Which solvable potential comes closest to the attractive Hellmann potential?

In the continuum in three dimensions, H = −½∇² + V(r) in atomic units, with V(r) = −(1 + 10e^(−5r))/r. With n radial nodes, bound the levels (n = 0, ℓ = 0), (n = 0, ℓ = 1), (n = 0, ℓ = 2) and (n = 1, ℓ = 1) by pointwise comparison with solvable potentials. Errors, in brackets, are relative to the binding energy.

Bounds are rounded outwards (lower ones down, upper ones up). Errors and the gap come from the printed numbers.

Let U be V plus the centrifugal term. If U − W ≥ c everywhere, min–max puts each level above c plus W's level, and U − W ≤ c puts it below. Each c is proved in interval arithmetic, for rounded parameters. Only some of the forms tried are listed. On each side the last is the best, leaving aside any that barely improves on a simpler one. Errors are measured from the middle of the node count's interval.

For n = 0, ℓ = 0, U = −(1 + 10e^(−5r))/r, and a validated node count gives −24.116 < E < −24.115.
- The Kratzer form, W = ½[s(s − 1)/r² − b/r], has the level ½[−b²/(2n + 2s)²]. With s = 0.85 and b = 15.2: W = −0.06375/r² − 7.6/r and U − W ≥ 0, tightest at r ≈ 0.040 and ∞. Adding ½[−(15.2/1.7)²] ≈ −39.97 gives E ≥ −40.0 (66%).
- The Eckart form, W = ½[s(s − 1)α²/sinh²(αr) − bα coth(αr)], has the level ½[−b²/(2n + 2s)² − α²(n + s)²] if b > 2α(n + s)². With α = 4.5, s = 0.99 and b = 21.4: W = −0.1002375/sinh²(4.5r) − 48.15 coth(4.5r) and U − W ≥ 43.755, tightest at r ≈ 0.042. Adding ½[−(21.4/1.98)² − 4.455²] ≈ −68.331 gives E ≥ −24.58 (1.9%).
- Coulomb, with s = 1 and b = 20.2: W = −10.1/r and U − W ≤ 30.35, tightest at r ≈ 0.10. Adding ½[−(20.2/2)²] ≈ −51.01 gives E ≤ −20.6 (15%).
- Eckart, with α = 3.9, s = 1 and b = 21.4: W = −41.73 coth(3.9r) and U − W ≤ 41.79, tightest at r ≈ 0.085 and ∞. Adding ½[−(21.4/2)² − 3.9²] ≈ −64.85 gives E ≤ −23.0 (4.6%).
- From above, the search found no gain from moving s away from 1 in the Coulomb form.
The gap is 6.6%. This is how far the two best curves lie from U:
r | 0.028 | 0.066 | 0.14 | 0.25 | 0.41
probability inside r | 2% | 15% | 52% | 85% | 98%
Eckart, below | 0.49 | 0.13 | 0.14 | 0.33 | 1.29
Eckart, above | 4.33 | 0.18 | 0.53 | 1.68 | 2.08

For n = 0, ℓ = 1, U = −(1 + 10e^(−5r))/r + 1/r², and a validated node count gives −0.12819 < E < −0.12818.
- Kratzer, with s = 1.25 and b = 0.959: W = 0.15625/r² − 0.4795/r and U − W ≥ −0.0803, tightest at r ≈ 0.23 and 3.2. Adding ½[−(0.959/2.5)²] ≈ −0.0736 gives E ≥ −0.154 (20%).
- The Pöschl–Teller form, W = ½[α²s(s − 1)/sinh²(αr) − α²b(b + 1) sech²(αr)], has the level ½[−α²(b − s − 2n)²] if b > s + 2n. With α = 0.23, s = 1.09 and b = 2.38: W = 0.002594745/sinh²(0.23r) − 0.21277438 sech²(0.23r) and U − W ≥ −0.09204, tightest at r ≈ 2.4 and 6.2. Adding ½[−(0.23·1.29)²] ≈ −0.04402 gives E ≥ −0.1361 (6.2%).
- The oscillator form, W = ½[s(s − 1)/r² + b²r²], has the level ½[b(4n + 2s + 1)]. With s = 2 and b = 0.0621: W = 1/r² + 0.001928205r² and U − W ≤ −0.2352, tightest at r ≈ 6.4. Adding ½[0.0621·5] ≈ 0.1553 gives E ≤ −0.079 (38%).
- Pöschl–Teller, with α = 0.16, s = 2 and b = 4.71: W = 0.0256/sinh²(0.16r) − 0.34424448 sech²(0.16r) and U − W ≤ 0.0001, tightest at r ≈ 4.9 and ∞. Adding ½[−(0.16·2.71)²] ≈ −0.0940 gives E ≤ −0.093 (27%).
- Coulomb, with s = 2 and b = 2: W = 1/r² − 1/r and U − W ≤ 0, tightest at r = ∞. Adding ½[−(2/4)²] ≈ −0.12500 gives E ≤ −0.1250 (2.5%).

For n = 0, ℓ = 2, U = −(1 + 10e^(−5r))/r + 3/r², and a validated node count gives −0.05555864 < E < −0.05555863.
- Kratzer, with s = 2.67 and b = 1.66: W = 2.22945/r² − 0.83/r and U − W ≥ −0.00938, tightest at r ≈ 9.1. Adding ½[−(1.66/5.34)²] ≈ −0.04832 gives E ≥ −0.0577 (3.9%).
- Pöschl–Teller, with α = 0.11, s = 1.96 and b = 3.51: W = 0.01138368/sinh²(0.11r) − 0.095772105 sech²(0.11r) and U − W ≥ −0.04249, tightest at r ≈ 5.4 and 13. Adding ½[−(0.11·1.55)²] ≈ −0.01454 gives E ≥ −0.0571 (2.8%).
- Oscillator, with s = 3 and b = 0.0229: W = 3/r² + 0.000262205r² and U − W ≤ −0.12096, tightest at r ≈ 12. Adding ½[0.0229·7] ≈ 0.08015 gives E ≤ −0.0408 (27%).
- Pöschl–Teller, with α = 0.078, s = 3 and b = 6.88: W = 0.018252/sinh²(0.078r) − 0.1649202048 sech²(0.078r) and U − W ≤ 0.00009, tightest at r ≈ 10 and ∞. Adding ½[−(0.078·3.88)²] ≈ −0.04580 gives E ≤ −0.0457 (18%).
- Coulomb, with s = 3 and b = 2: W = 3/r² − 1/r and U − W ≤ 0, tightest at r = ∞. Adding ½[−(2/6)²] ≈ −0.05555556 gives E ≤ −0.0555555 (0.0056%).

For n = 1, ℓ = 1, U = −(1 + 10e^(−5r))/r + 1/r², and a validated node count gives −0.05667 < E < −0.05666.
- Kratzer, with s = 1.33 and b = 1.56: W = 0.21945/r² − 0.78/r and U − W ≥ −0.01551, tightest at r ≈ 7.1. Adding ½[−(1.56/4.66)²] ≈ −0.05603 gives E ≥ −0.0716 (26%).
- Pöschl–Teller, with α = 0.16, s = 1.09 and b = 3.74: W = 0.00125568/sinh²(0.16r) − 0.22691328 sech²(0.16r) and U − W ≥ −0.05782, tightest at r ≈ 2.1 and 12. Adding ½[−(0.16·0.65)²] ≈ −0.00541 gives E ≥ −0.0633 (12%).
- Oscillator, with s = 2 and b = 0.011: W = 1/r² + 0.0000605r² and U − W ≤ −0.07419, tightest at r ≈ 20. Adding ½[0.011·9] ≈ 0.04950 gives E ≤ −0.0246 (57%).
- Pöschl–Teller, with α = 0.053, s = 2 and b = 8.64: W = 0.002809/sinh²(0.053r) − 0.1169802432 sech²(0.053r) and U − W ≤ 0.00003, tightest at r ≈ 15 and ∞. Adding ½[−(0.053·4.64)²] ≈ −0.03024 gives E ≤ −0.0302 (47%).
- Coulomb, with s = 2 and b = 2: W = 1/r² − 1/r and U − W ≤ 0, tightest at r = ∞. Adding ½[−(2/6)²] ≈ −0.05556 gives E ≤ −0.0555 (2.1%).

By these comparisons, the step from (n = 1, ℓ = 1) up to (n = 0, ℓ = 2) is between −0.0016 and 0.0078, which leaves their order open.